The mixture A₂₀B₂ in a one-dimensional trap, with Gaussian forces

20 bosons A of mass 1 and two bosons B of mass 6 move in ℝ, each with p²/2m + ½mx² (ħ = ω = 1). A pair at distance r has V = 0.2 exp(−r²/2.25) for AA, V = 0.4 exp(−r²/2.25) for AB and V = 0 for BB. E is the ground-state energy.

Bounds, including those on the pairs' levels, are rounded outwards (lower ones down, upper ones up). The gap and percentages come from the printed numbers.

The total mass is 20 + 12 = 32. Post's identity makes H − 1/2 a sum of pair terms ½wp² + ½kr² + V, with k = mm′/32 and w = (m + m′)²/(32mm′). Bazley's projection certifies their levels.
pair | number | k | w | √(wk) | first order | level ≥
AA | 190 | 1/32 | 1/8 | 0.06250 | 0.0313 + 0.1455 | 0.1428
AB | 40 | 3/16 | 49/192 | 0.2188 | 0.1094 + 0.3246 | 0.4130
BB | 1 | 9/8 | 1/8 | 0.3750 | 0.1875 + 0 | 0.1875
So E ≥ 0.5 + 190 × 0.1428 + 40 × 0.4130 + 0.1875 = 44.3395.

The internal kinetic energy of A₂₀ and B₂ can be reshared, since any normalized mix of pᵢ − P/N, pⱼ − P′/N′ and two species' relative momentum is conjugate to r, with P and P′ their total momenta. A share s from N bosons of total mass M gives like pairs w = 4s/M, and n unlike pairs √w = Σ√(s(N − 1)²/Mn) + √((M + M′)²/32MM′n). A gives 0.82 (was 5/8) to AA and 0.18 (was 3/8) to AB; B gives 0.29 (was 5/8) to AB and 0.71 (was 3/8) to BB (0.36 s to optimize).
pair | w, rounded down | √(wk) | first order | level ≥
AA | 0.82 × 1/5 ≥ 0.16400 | 0.07159 | 0.0358 + 0.1408 | 0.1467
AB | [√(0.18 × 361/800) + √(0.29 × 1/480) + √(1/300)]² ≥ 0.13492 | 0.15905 | 0.0795 + 0.3409 | 0.3972
BB | 0.71 × 1/3 ≥ 0.23666 | 0.51599 | 0.2580 + 0 | 0.2579
Now E ≥ 0.5 + 190 × 0.1467 + 40 × 0.3972 + 0.2579 = 44.5189.

From above take exp(−½Σar²), with a = 0.0081 for AA, 0.12 for AB and 1.2 for BB. A pair has ⟨r²⟩ = (1/2)R and ⟨exp(−r²/2.25)⟩ = (1 + R/2.25)^(−1/2), where R is its resistance in a network of conductances a. Modes within A have stiffness 20 × 0.0081 + 2 × 0.12 = 0.402 and within B have stiffness 20 × 0.12 + 2 × 1.2 = 4.8. Energies are rounded up.
pair | R | (1/4)a(1/m + 1/m′) | (1/4)kR | ⟨V⟩ | all such pairs
AA | 2/0.402 ≈ 4.975 | 0.00405 | 0.03887 | 0.11161 | 29.36070
AB | (19/20)/0.402 + (1/2)/4.8 + 1/4.800 ≈ 2.6757 | 0.03500 | 0.12543 | 0.27035 | 17.23120
BB | 2/4.8 ≈ 0.41667 | 0.10000 | 0.11719 | 0 | 0.21719
With the centre of mass, E ≤ 47.3091.

So 44.5189 ≤ E ≤ 47.3091. The gap 2.7902 is 8.7% of the trial state's Σ|⟨V⟩| = 32.0, and resharing closed 6% of Post's. Gaussians of the unrounded widths overshoot the reshared levels by totals of 2.2840 for AA, 0.4474 for AB and 0.0013 for BB, leaving 0.0575 for the trial state's extra kinetic energy and rounding.

Changing only AB gives:
V for AB | A's share to AB | Post | reshared | upper
−0.4 exp(−r²/2.25) | 0.53 | 18.755 | 18.976 | 24.421
0.2 exp(−r²/2.25) | 0.3 | 38.511 | 38.540 | 41.824
0.8 exp(−r²/2.25) | 0.35 | 53.315 | 53.308 | 57.778